The fourth gap of the optical superlattice 6 cos 2x − 6 cos 4x

An atom on the infinite line has H = −d²/dx² + V with V = 6 cos 2x − 6 cos 4x, of period π, in recoil units. Bound the gap between bands 4 and 5.

Bounds are rounded outwards (lower ones down, upper ones up). Percentages, and bounds on the gap for this V, come from the printed numbers.

V is even, so by Floquet theory gap n lies between the levels aₙ and bₙ that grow out of cos nx and sin nx. Here they are a₄ and b₄, of period π. Adding the amplitudes gives V ≥ v = −12.

a₄ is the third level among 1, cos 2x, cos 4x, …, where
V × 1 = 6 cos 2x − 6 cos 4x
V cos 2x = 3 − 3 cos 2x + 3 cos 4x − 3 cos 6x
V cos 4x = −3 + 3 cos 2x + 3 cos 6x − 3 cos 8x
V cos 6x = −3 cos 2x + 3 cos 4x + 3 cos 8x − 3 cos 10x
V cos 8x = −3 cos 4x + 3 cos 6x + 3 cos 10x − 3 cos 12x
Twice the mean of f(H − E)g, for f and g up to cos 8x, is the matrix

  [−2E, 6, −6, 0, 0]
  [6, 1 − E, 3, −3, 0]
  [−6, 3, 16 − E, 3, −3]
  [0, −3, 3, 36 − E, 3]
  [0, 0, −3, 3, 64 − E]

At E = 16.7401 its pivots in Gaussian elimination (exact in sign) are −33.5, −14.7, 0.588, 8.32 and −0.00453. As three are negative, min–max gives a₄ < 16.7401. On the omitted waves H − E ≥ q² + v − E, where q ≥ 10 is the wave number. So the Schur complement is at least the matrix minus Σ uuᵀ/(q² + v − E), with u each wave's column of couplings. For the lower bound take E = 16.7343:

omitted | u | denominator
cos 10x | (0, 0, 0, −3, 3) | 100 − 12 − 16.7343 = 71.2657
cos 12x | (0, 0, 0, 0, −3) | 144 − 12 − 16.7343 = 115.2657

The entries that change are
(4, 4): 19.2657 − 9/71.2657 ≈ 19.139412
(4, 5): 3 + 9/71.2657 ≈ 3.126288
(5, 5): 47.2657 − 9/71.2657 − 9/115.2657 ≈ 47.061332

The pivots become −33.5, −14.7, 0.594, 8.32 and 0.00875. As only two are negative, a₄ ≥ 16.7343.

b₄ is the second level among sin 2x, sin 4x, sin 6x, …, where
V sin 2x = 3 sin 2x + 3 sin 4x − 3 sin 6x
V sin 4x = 3 sin 2x + 3 sin 6x − 3 sin 8x
V sin 6x = −3 sin 2x + 3 sin 4x + 3 sin 8x − 3 sin 10x
V sin 8x = −3 sin 4x + 3 sin 6x + 3 sin 10x − 3 sin 12x
V sin 10x = −3 sin 6x + 3 sin 8x + 3 sin 12x − 3 sin 14x
Up to sin 10x the matrix is

  [7 − E, 3, −3, 0, 0]
  [3, 16 − E, 3, −3, 0]
  [−3, 3, 36 − E, 3, −3]
  [0, −3, 3, 64 − E, 3]
  [0, 0, −3, 3, 100 − E]

At E = 16.5055 its pivots are −9.51, 0.441, 10.9, 0.695 and −2.02. As two are negative, b₄ < 16.5055. For the lower bound take E = 16.505:

omitted | u | denominator
sin 12x | (0, 0, 0, −3, 3) | 144 − 12 − 16.505 = 115.495
sin 14x | (0, 0, 0, 0, −3) | 196 − 12 − 16.505 = 167.495

The entries that change are
(4, 4): 47.495 − 9/115.495 ≈ 47.417075
(4, 5): 3 + 9/115.495 ≈ 3.077925
(5, 5): 83.495 − 9/115.495 − 9/167.495 ≈ 83.363342

The pivots become −9.51, 0.442, 10.9, 0.729 and 0.396. As only one is negative, b₄ ≥ 16.505.

So 0.2288 ≤ a₄ − b₄ ≤ 0.2351. With other numbers of waves in each sector:

waves | b₄ | a₄ | uncertainty/gap | time
3 | [16.43, 16.72] | [16.29, 17.30] | 565% | 3 ms
4 | [16.5045, 16.5086] | [16.66, 16.97] | 137% | 2 ms
5 | [16.50501, 16.50543] | [16.7343, 16.7401] | 2.7% | 2 ms
6 | [16.5050524, 16.5050560] | [16.73503, 16.73551] | 0.21% | 2 ms
7 | [16.50505266, 16.50505280] | [16.7350748, 16.7350797] | 0.0022% | 2 ms
8 | [16.50505266, 16.50505268] | [16.73507511, 16.73507528] | 8.3×10⁻⁵% | 2 ms

The gap therefore lies in [0.23002243, 0.23002262].

Perturbatively, a₄ − b₄ is about twice the amplitude for scattering from wave number −4 to 4. Keeping only forward steps:
−4 → −2 → 0 → 2 → 4: 3×3×3×3/(12×16×12) ≈ 0.03516
−4 → −2 → 0 → 4: 3×3×(−3)/(12×16) ≈ −0.1406
−4 → −2 → 2 → 4: 3×(−3)×3/(12×12) ≈ −0.1875
−4 → 0 → 2 → 4: (−3)×3×3/(16×12) ≈ −0.1406
−4 → 0 → 4: (−3)×(−3)/16 ≈ 0.5625
Twice their sum is about 0.258, which is 1.12 times the true value.

Changing one amplitude:

amplitude of cos 4x | a₄ − b₄
6 | [1.79, 1.80]
0 | [0.0660, 0.0661]
−3 | [−0.110, −0.109]
−6 | [0.230, 0.231]
−12 | [2.02, 2.03]
−18 | [4.57, 4.58]

The change of sign proves that gap 4 closes for some amplitude between −3 and 0 and between −6 and −3.